Diffusion coefficient of a two-lane exclusion process

Each site of an infinite chain is a rung, with no particle (0), one in the upper (U) or lower (L) lane, or both (2). Strings of adjacent sites change at these rates:
U0 ⇌ 0U: 2 both ways
UL ⇌ 02: 4 both ways
20 ⇌ LU: 4 both ways
2L ⇌ L2: 8 both ways
U ⇌ L: 2 both ways
In equilibrium the sites are independent, and 0, U, L, 2 have probabilities 1/4, 1/4, 1/4, 1/4. Particles are conserved, so there is no gap: if nothing else is conserved, hydrodynamics predicts that a wave of small wave number k relaxes at the rate Dk². Bound the Green–Kubo coefficient D.

Bounds are rounded outwards (lower ones down, upper ones up). Percentages come from the printed bounds, and the one after “at least” is rounded down.

The density is 1, and the particle number's variance per site is χ = 1/2. By the Varadhan–Spohn formula, Dχ is the infimum of ΣPc(d + δG)². The sum is over the forward moves, of probability P, rate c and particle displacement d, and δG is the change in any weighted count G of local patterns. G = 0 gives Dχ ≤ (1/16)(2) + (1/16)(4) + (1/16)(4) + (1/16)(8) = 9/8, so D ≤ 9/4.

Upper bounds. Let N count a pattern, with * for any site. Scaling one count optimally removes b²/A, where b = ΣPc·d·δG and A = ΣPc·δG². For G = N(2L) − N(L2), the flux Pc splits by (d, δG), apart from (0, 0), as (0, −1): 3/32, (0, 1): 3/32, (1, −2): 1/8, (1, −1): 1/4, (1, 0): 1/2, (1, 1): 1/4. The distinct gains from a pattern of up to 2 sites that contains no 0, alone or less its mirror image:
G | b | A | D ≤
N(UL) | 1/32 | 3/4 | 2.248
N(U2) | −3/32 | 3/8 | 2.204
N(L2) | 1/8 | 9/16 | 2.195
N(LU) − N(UL) | −1/16 | 61/64 | 2.242
N(2U) − N(U2) | 3/16 | 49/64 | 2.159
N(2L) − N(L2) | −1/4 | 19/16 | 2.145
Together, N(2L) − N(L2), N(LU) − N(UL) and N(2U) − N(U2) have A = [[76,44,−40], [44,61,−35], [−40,−35,49]]/64 and b = (−1/4, −1/16, 3/16). The weights −A⁻¹b = (2/9, −2/9, −2/9) remove b·A⁻¹b, and give D ≤ 2.084.

Lower bounds. Take other reversible rates a, of either sign, on the same moves, such that forward minus backward rates in a window equal h(window less its last site) − h(window less its first). Then ΣPa·δG = 0 for every G, and Cauchy–Schwarz gives Dχ ≥ (ΣPad)²/Σ(Pa²/c).
With each rule padded to 2 sites (an odd extra site goes on the right), take a = 1 for U0→0U, 1 for UL→02, 1 for 20→LU, 1 for 2L→L2, and otherwise 0. Then h = [U] + [2], where brackets test a pattern. So Dχ ≥ (1/4)²/(9/128), and D ≥ 16/9.
With each rule padded to 3 sites (an odd extra site goes on the right), take a = 4 for U00→0U0, 4 for U0U→0UU, 4 for U0L→0UL, 4 for U02→0U2, 6 for UL0→020, 6 for ULU→02U, 6 for ULL→02L, 6 for UL2→022, 6 for 200→LU0, 6 for 20U→LUU, 6 for 20L→LUL, 6 for 202→LU2, 8 for 2L0→L20, 8 for 2LU→L2U, 8 for 2LL→L2L, 8 for 2L2→L22, −1 for 0UU→0LU, −1 for 0UL→0LL, −2 for 0U2→0L2, 1 for UU0→UL0, −1 for UU2→UL2, 1 for LU0→LL0, −1 for LU2→LL2, 2 for 2U0→2L0, 1 for 2UU→2LU, 1 for 2UL→2LL, and otherwise 0. Then h = 4[U*] + [UU] + [UL] + 2[U2] − [LU] − [LL] − 2[L2] + 6[2*]. So Dχ ≥ (3/2)²/(9/4), and D ≥ 2.

Optimizing over all patterns, or all such rates, within a window:
sites | independent choices of a | D ≥ | D ≤ | seconds
2 | 1 | 1.777 | 2.084 | <0.01
3 | 3 | 2.000 | 2.061 | 0.04
4 | 15 | 2.011 | 2.057 | 0.8
5 | 59 | 2.045 | – | 1

So 2.045 ≤ D ≤ 2.057, a width of 0.58% of the upper bound. The uncorrelated estimate G = 0 is too high by at least 9.3%. With the same rates at other densities (a on 4 sites, G on 3):
density | bound from G = 0 | D ≥ | D ≤
1/5 | 1.210 | 1.160 | 1.167
1/2 | 1.563 | 1.434 | 1.455
3/2 | 3.063 | 2.813 | 2.879
9/5 | 3.610 | 3.463 | 3.508